Band bottom of a rectangular array of quantum dots with plane group p2mm

A particle in the infinite continuum has H = −∇²/(4π²) + V. The cell is spanned by perpendicular vectors of lengths 1 and 0.8. With centres in fractional coordinates, V = −3 in discs of radius 0.09 centred at (0.15, 0.3), (0.15, 0.7), (0.85, 0.3) and (0.85, 0.7); V = −3 in a disc of radius 0.13 centred at (1/2, 1/2); and V = 0 elsewhere. Bound its least energy E₀.

Bounds are rounded outwards (lower ones down, upper ones up), and each term in a sum's upper bound is rounded up. Percentage widths come from the printed numbers.

The discs fill f = 4×π×0.09²/0.8 ≈ 0.1272345 and π×0.13²/0.8 ≈ 0.066366 of the cell. So ⟨V⟩ ≈ −0.580802, its variance is σ² ≈ 1.405, and −3 ≤ E₀ ≤ −0.580. Wave vectors are listed in the reciprocal basis, so exp(2πi G·r) is periodic for integers G = (h, j), and |G|² = h² + 1.5625j². The ground state is periodic, and every wave but the constant has kinetic energy t = |G|² ≥ 1. Temple's bound fails, since 1 − 3 doesn't exceed ⟨V⟩. Capping all those t at 1 lowers H to 1 + V minus the projector on the constant. So E is a lower bound if 1 + V − E is positive, with harmonic mean at least 1. At E = −2.258 that mean is 1/(0.1272345/0.258 + 0.066366/0.258 + 0.8063995/3.258) ≈ 1.0021.

The Fourier coefficients are V(G) = Σ V f F S, where F = 2J₁(x)/x at x = 2π|G| × radius, and S is the mean of exp(−2πi G·r) over the centres. Let w sum |V(G)|² over a set of equivalent G, so that by Parseval the w total σ². Off the constant, H ≥ t − 3, so by the Schur complement any E below −2 with Σ w/(t − 3 − E) ≤ ⟨V⟩ − E is a lower bound. Try E = −2.003, with F and w calculated from unrounded values:

G | count | t | x | F | S | w | w/(t − 0.997) ≤
(1, 0) | 2 | 1 | 0.57, 0.82 | 0.961, 0.919 | 0.588, −1 | 0.00212045 | 0.7069
(0, 1) | 2 | 1.5625 | 0.71, 1.02 | 0.939, 0.875 | −0.309, −1 | 0.16244 | 0.2873
(1, 1) | 4 | 2.5625 | 0.91, 1.31 | 0.901, 0.801 | −0.182, 1 | 0.03764 | 0.0241
(2, 0) | 2 | 4 | 1.13, 1.63 | 0.848, 0.702 | −0.309, 1 | 0.003136 | 0.0011
(2, 1) | 4 | 5.5625 | 1.33, 1.93 | 0.794, 0.603 | 0.095, −1 | 0.03315 | 0.0073
(0, 2) | 2 | 6.25 | 1.41, 2.04 | 0.770, 0.562 | −0.809, 1 | 0.03173 | 0.0061
(1, 2) | 4 | 7.25 | 1.52, 2.20 | 0.737, 0.506 | −0.476, −1 | 0.21983 | 0.0352
(3, 0) | 2 | 9 | 1.70, 2.45 | 0.681, 0.415 | −0.951, −1 | 0.21765 | 0.0272

The remaining 0.6973, or 50% of σ², has t ≥ 10.25 and adds at most 0.0754. The total, 1.1706, is under ⟨V⟩ − E ≥ 1.4221, so E₀ ≥ −2.003, which beats −2.258.

Now keep all waves below t = Λ, and write [g] for a function's matrix in them. Schur's bound subtracts ([V²] − [V]²)/(Λ − 3 − E) from [V]. Capping the kinetic energy at Λ replaces [V] by [1/(Λ + V − E)]⁻¹ − Λ + E, since a positive g is at least [1/g]⁻¹. Either way, E is a lower bound if t plus that matrix has no eigenvalue below E.

waves | Λ | Ritz (upper) | Schur | capped | width/(⟨V⟩ − E₀) | time
1 | 1 | −0.58 | −2.68 | −2.26 | 606% | 5 ms
9 | 4 | −0.69 | −1.41 | −1.22 | 191% | 6 ms
23 | 10.25 | −0.80 | −0.94 | −0.92 | 43% | 7 ms
71 | 29 | −0.854 | −0.870 | −0.870 | 5.8% | 16 ms
199 | 80.6 | −0.8569 | −0.8608 | −0.8607 | 1.4% | 64 ms
603 | 239 | −0.85815 | −0.85881 | −0.85881 | 0.24% | 0.8 s

So −0.85881 ≤ E₀ ≤ −0.85815. The table's percentages take ⟨V⟩ − E₀ as 0.277348. From 71 waves on, the width falls about as Λ^−1.5. The Ritz state has kinetic energy 0.35, and 15% and 25% of its weight in the two sets of discs, which fill 13% and 6.6%.

Second-order perturbation theory has Σw/t ≈ 0.00212 + 0.10396 + 0.01469 + 0.00078 + 0.00596 + 0.00508 + 0.03032 + 0.02418, plus at most 0.0681. Its energy, in [−0.836, −0.767], is provably too high.

At other strengths:

V scaled by | ⟨V⟩ | capped, one wave | E₀ from 199 waves
−1 | 0.581 | 0.150 | [0.4036, 0.4053]
0.25 | −0.145 | −0.277 | [−0.1598, −0.1596]
1 | −0.581 | −2.258 | [−0.8607, −0.8569]
4 | −2.323 | −11.208 | [−7.493, −7.453]